Replacing the long-range repulsion in an 11-dot piece of the triangular lattice by a short-range lower bound

The dots, with one orbital each, lie on a triangular grid:

 1   2   3   4
   5       6
 7   8   9  10
      11

The 16 nearest-neighbour bonds are 1–2–3–4, 7–8–9–10, 1–5, 2–5, 3–6, 4–6, 5–7, 5–8, 6–9, 6–10, 8–11 and 9–11. The Hamiltonian is H = −t Σ hᵢⱼ + U Σ nᵢ↑nᵢ↓ + Σ Vᵢⱼnᵢnⱼ, where hᵢⱼ = Σσ (c†ᵢσ cⱼσ + h.c.) hops along a bond. Here t = 1 and U = 12, so energies are in units of t. The last sum has each pair of dots once. At r spacings apart, Vᵢⱼ is 6/r rounded to 0.01.

E₀ is the lowest energy of this finite extended Hubbard model with four electrons. How much of the repulsion can a short-range model keep, while staying below it as an operator?

Bounds are rounded outwards (lower ones down, upper ones up), and the uniform repulsion W is rounded down. Errors come from the printed numbers.

Up to one-body terms the repulsion is ½Σᵢⱼ Vᵢⱼnᵢnⱼ, with Vᵢᵢ = U. Its rows for inequivalent dots are:
dot 1: 12.00, 6.00, 3.00, 2.00, 6.00, 2.27, 3.46, 3.00, 2.27, 1.73, 2.00
dot 2: 6.00, 12.00, 6.00, 3.00, 6.00, 3.46, 3.00, 3.46, 3.00, 2.27, 2.27
dot 5: 6.00, 6.00, 3.46, 2.27, 12.00, 3.00, 6.00, 6.00, 3.46, 2.27, 3.00
dot 7: 3.46, 3.00, 2.27, 1.73, 6.00, 2.27, 12.00, 6.00, 3.00, 2.00, 3.46
dot 8: 3.00, 3.46, 3.00, 2.27, 6.00, 3.46, 6.00, 12.00, 6.00, 3.00, 6.00
dot 11: 2.00, 2.27, 2.27, 2.00, 3.00, 3.00, 3.46, 6.00, 6.00, 3.46, 12.00

Put xᵢ = nᵢ − ρᵢ, with ρ = (0.68, 0.2, 0.2, 0.68, 0.19, 0.19, 0.54, 0.25, 0.25, 0.54, 0.28) rounded from the symmetry-averaged density of H's numerical ground state and adjusted so that Σxᵢ = 0; all eigenvalues below are on such neutral vectors. If V − W is positive semidefinite on them, dropping ½x·(V − W)x can only lower the energy. This is Onsager's argument, and it leaves the repulsion W and a one-body potential. The simpler model's ground state, tried in the full H, also gives an upper bound. A uniform on-site W can be as large as V's least eigenvalue, 3.920, whose charge pattern is (0.00, 0.41, −0.41, 0.00, −0.41, 0.41, 0.00, 0.41, −0.41, 0.00, 0.00). With W = 3.92, the dropped term's mean in H's numerical ground state is spread over V's eigenvectors as follows.

eigenvalue v | ⟨x²⟩ along it | ½(v − 3.92)⟨x²⟩
3.920 | 0.2078 | 0.000
4.256 | 0.3442 | 0.058
4.464 | 0.2397 | 0.065
5.174 | 0.3501 | 0.220
5.862 | 0.2779 | 0.270
6.950 | 0.2850 | 0.432
8.509 | 0.2338 | 0.536
9.554 | 0.1324 | 0.373
16.167 | 0.0594 | 0.364
18.096 | 0.0566 | 0.401

A small semidefinite program then chooses, for each of three ranges, a W that is positive semidefinite on neutral vectors and makes that mean nearly least, and V − W ⪰ 0 is checked exactly after rounding. The table has one entry of each symmetry class where some W isn't 0.

dot or pair | V | W on-site | W up to one bond | W up to two bonds
1 | 12.00 | 6.24 | 7.31 | 9.98
2 | 12.00 | 3.03 | 7.89 | 9.00
5 | 12.00 | 3.93 | 7.49 | 8.98
7 | 12.00 | 6.24 | 7.87 | 9.98
8 | 12.00 | 2.96 | 6.62 | 8.70
11 | 12.00 | 5.86 | 7.18 | 9.71
1–2 | 6.00 | 0 | 2.20 | 3.70
1–5 | 6.00 | 0 | 1.77 | 3.73
2–3 | 6.00 | 0 | 2.27 | 3.02
2–5 | 6.00 | 0 | 2.00 | 3.01
5–7 | 6.00 | 0 | 2.32 | 3.73
5–8 | 6.00 | 0 | 1.99 | 2.98
7–8 | 6.00 | 0 | 1.85 | 3.41
8–9 | 6.00 | 0 | 1.40 | 2.72
8–11 | 6.00 | 0 | 1.33 | 3.51
1–3 | 3.00 | 0 | 0 | 0.70
1–7 | 3.46 | 0 | 0 | 1.73
1–8 | 3.00 | 0 | 0 | 0.73
2–6 | 3.46 | 0 | 0 | 0.47
2–7 | 3.00 | 0 | 0 | 0.73
2–8 | 3.46 | 0 | 0 | 0.46
5–9 | 3.46 | 0 | 0 | 0.44
5–11 | 3.00 | 0 | 0 | 0.76
7–9 | 3.00 | 0 | 0 | 0.41
7–11 | 3.46 | 0 | 0 | 1.43

Each interacting model's energy is certified by Cholesky factorization in every spin sector, in about 1.3 s. The best determinant found, which breaks spin symmetry with |n↑ − n↓| up to 0.71, gives 10.131, which is 0.299 above the last row's upper bound. Errors are measured from that bound, as shares of this correlation energy.

W | largest eigenvalue of V − W | dropped term's mean in H's state | Σ⟨nᵢ↑nᵢ↓⟩ in the simpler model | E₀ ≥ | E₀ ≤ | lower bound's error
none (Hartree) | 18.10 | 7.005 | 0.73 | −1.429 | 17.735 | 3766%
uniform on-site | 14.18 | 2.719 | 0.10 | 6.154 | 11.161 | 1230%
on-site | 13.29 | 1.769 | 0.08 | 7.426 | 10.849 | 805%
up to one bond | 6.25 | 0.738 | 0.04 | 9.007 | 9.942 | 276%
up to two bonds | 0.97 | 0.182 | 0.03 | 9.642 | 9.839 | 64%
all of V | 0.00 | 0.000 | 0.03 | 9.831 | 9.832 | –

A lower bound loses the dropped mean plus whatever the simpler model gains by relaxing: in the row “on-site”, 1.769 + 0.637 = 2.406. Cutting V off in the fluctuations x, while keeping the one-body potential, isn't safe. Taking U alone or U and the bonds' Vᵢⱼ as W leaves least eigenvalues of −8.08 and −8.37 in V − W, and gives energies of about 14.510 and 9.812, the first of which is above E₀. The uniform model's lowest state is a triplet, while the full model's is a singlet.